Two electrons in a prolate quantum dot

Two electrons in a trap with frequencies 3, 3 and 1 have the relative Hamiltonian H = p² + ¼[9(x² + y²) + z²] + λ/r on ℝ³, in oscillator units, with λ = 9. E₁ ≤ E₂ ≤ … are its triplet levels that are odd in z, with angular momentum 0 about that axis.

Bounds, including ρ, are rounded outwards (lower ones down, upper ones up). Gaps come from the printed numbers.

At λ = 0, the levels (i + ½) + 3(j + 1), with i odd and j = 0, 2, …, begin with 4.5 at (1, 0), 6.5 at (3, 0), 8.5 at (5, 0), 10.5 at (1, 2), 10.5 at (7, 0), 12.5 at (3, 2), 12.5 at (9, 0) and 14.5 at (5, 2). The tangent 9/r ≥ 13.5/2.8 − 4.5r²/2.8³ takes 0.8200 off each squared trap frequency, leaving modes 0.4243 and 2.8601. So E₁ ≥ 8.317 from 4.8214 + 1.5 × 0.4243 + 1 × 2.8601 and E₂ ≥ 9.166 from 4.8214 + 3.5 × 0.4243 + 1 × 2.8601.

Trial functions are rᵏ Y(l, m = 0) exp(−0.425r²), with θ the angle from the z axis and |l| ≤ k ≤ D. H sends rᵏ to [l(l + 1) − k(k + 1)]rᵏ⁻² + λrᵏ⁻¹ + (1.7k + 2.55)rᵏ + (1.5275 − 2 cos²θ)rᵏ⁺², and between l = 1, 3 and 5, cos²θ has diagonal 3/5, 23/45, 59/117 and couplings √(12/175) and √(400/6237).

Levels rise with λ, and if Eₙ₊₁ ≥ ρ, a state with mean η < ρ and variance σ² proves Eₙ ≥ η − σ²/(ρ − η). So start from E₈ ≥ 14.5, and raise λ while the Ritz value of E₇ (D = 28) stays under that.
λ | Ritz values just below η | η − σ²/(ρ − η) | from here on
4.5 | 10.44, 12.25, 12.69, 14.09 | 14.4331 − (9.0×10⁻⁵)/(14.5 − 14.4331) | E₇ ≥ 14.431
5.25 | 8.99, 10.74, 12.53, 13.02 | 14.3503 − 0.00049/(14.431 − 14.3503) | E₆ ≥ 14.344
8.25 | 8.55, 10.23, 11.93, 13.64 | 14.2349 − (1.0×10⁻⁵)/(14.344 − 14.2349) | E₅ ≥ 14.234
9 | 8.84, 10.52, 12.21 | 13.9175 − 0.00012/(14.234 − 13.9175) | E₄ ≥ 13.917

At λ = 9, take ρ = 13.917. On the lowest three Ritz vectors, each negative eigenvalue μ of H − ρ against (H − ρ)² gives one of Lehmann's lower bounds ρ + 1/μ, from E₃ down. E₁'s gap is relative to its Coulomb shift 4.34.
D | functions | E₃ | E₂ | E₁ | σ² for E₁ | gap | time
4 | 6 | [9.96, 15.98] | [6.65, 12.52] | ≤ 9.525 | 3.3 | – | 7 ms
6 | 12 | [10.62, 14.07] | [8.64, 11.32] | ≤ 9.042 | 1.5 | – | 9 ms
8 | 20 | [10.96, 13.07] | [8.93, 10.82] | [7.30, 8.89] | 0.55 | 37% | 10 ms
12 | 42 | [11.58, 12.34] | [10.37, 10.54] | [8.8299, 8.8386] | 0.034 | 0.20% | 20 ms
16 | 72 | [12.125, 12.224] | [10.5096, 10.5162] | [8.83653, 8.83675] | 0.0010 | 0.0051% | 40 ms
24 | 156 | [12.21398, 12.21418] | [10.5152784, 10.5152833] | [8.836705425, 8.836705493] | 3.4×10⁻⁷ | 1.6×10⁻⁶% | 0.10 s
For E₁ alone, ρ = 9.166 would have served too. E₁'s trial state has weights 0.5070, 0.3536, 0.1105, 0.0239, 0.0042, 0.0006 in l = 1, 3, 5, 7, 9, 11, and under 0.0001 in each other l.